Two electrons in a prolate quantum dot

Two electrons in a trap with frequencies 3, 3 and 1 have the relative Hamiltonian H = p² + ¼[9(x² + y²) + z²] + λ/r on ℝ³, in oscillator units, with λ = 14. E₁ ≤ E₂ ≤ … are its singlet levels that are odd in z, with angular momentum 1 about that axis.

Bounds, including ρ, are rounded outwards (lower ones down, upper ones up). Gaps come from the printed numbers.

At λ = 0, the levels (i + ½) + 3(j + 1), with i odd and j = 1, 3, …, begin with 7.5 at (1, 1), 9.5 at (3, 1), 11.5 at (5, 1), 13.5 at (1, 3), 13.5 at (7, 1), 15.5 at (3, 3), 15.5 at (9, 1) and 17.5 at (5, 3). The tangent 14/r ≥ 21/3.17 − 7r²/3.17³ takes 0.8790 off each squared trap frequency, leaving modes 0.3479 and 2.8497. So E₁ ≥ 12.845 from 6.6246 + 1.5 × 0.3479 + 2 × 2.8497 and E₂ ≥ 13.541 from 6.6246 + 3.5 × 0.3479 + 2 × 2.8497.

Trial functions are rᵏ Y(l, m = 1) exp(−0.425r²), with θ the angle from the z axis and |l| ≤ k ≤ D. H sends rᵏ to [l(l + 1) − k(k + 1)]rᵏ⁻² + λrᵏ⁻¹ + (1.7k + 2.55)rᵏ + (1.5275 − 2 cos²θ)rᵏ⁺², and between l = 2, 4 and 6, cos²θ has diagonal 3/7, 37/77, 27/55 and couplings √(8/147) and √(280/4719).

Levels rise with λ, and if Eₙ₊₁ ≥ ρ, a state with mean η < ρ and variance σ² proves Eₙ ≥ η − σ²/(ρ − η). So start from E₈ ≥ 17.5, and raise λ while the Ritz value of E₇ (D = 28) stays under that.
λ | Ritz values just below η | η − σ²/(ρ − η) | from here on
4.75 | 13.32, 15.14, 15.67, 17.01 | 17.3845 − 0.00034/(17.5 − 17.3845) | E₇ ≥ 17.381
5.75 | 11.95, 13.69, 15.48, 16.09 | 17.32533 − 0.00432/(17.381 − 17.32533) | E₆ ≥ 17.247
8.5 | 11.44, 13.04, 14.70, 16.41 | 17.1725 − (4.4×10⁻⁵)/(17.247 − 17.1725) | E₅ ≥ 17.171
10.5 | 12.19, 13.78, 15.41 | 17.0794 − 0.0011/(17.171 − 17.0794) | E₄ ≥ 17.067

At λ = 14, take ρ = 17.067. On the lowest three Ritz vectors, each negative eigenvalue μ of H − ρ against (H − ρ)² gives one of Lehmann's lower bounds ρ + 1/μ, from E₃ down. E₁'s gap is relative to its Coulomb shift 5.90.
D | functions | E₃ | E₂ | E₁ | σ² for E₁ | gap | time
4 | 4 | [13.63, 22.54] | ≤ 18.738 | ≤ 14.688 | 4.0 | – | 7 ms
6 | 9 | [13.89, 20.31] | [−3.21, 16.81] | ≤ 13.921 | 2.4 | – | 10 ms
8 | 16 | [14.37, 18.59] | [12.73, 15.86] | ≤ 13.587 | 1.3 | – | 10 ms
12 | 36 | [15.04, 17.09] | [13.39, 15.14] | ≤ 13.415 | 0.19 | – | 20 ms
16 | 64 | [15.15, 16.69] | [14.17, 15.02] | [13.3921, 13.4014] | 0.011 | 0.16% | 40 ms
24 | 144 | [16.601, 16.614] | [15.00651, 15.00669] | [13.4008589, 13.4008613] | 8.6×10⁻⁶ | 4.1×10⁻⁵% | 0.10 s
32 | 256 | [16.613435, 16.613448] | [15.006669456, 15.006669542] | [13.400861032, 13.400861034] | 2.5×10⁻⁹ | 3.4×10⁻⁸% | 0.21 s
For E₁ alone, ρ = 13.541 would have served too. E₁'s trial state has weights 0.2816, 0.4031, 0.2186, 0.0735, 0.0185, 0.0038, 0.0007, 0.0001 in l = 2, 4, 6, 8, 10, 12, 14, 16, and under 0.0001 in each other l.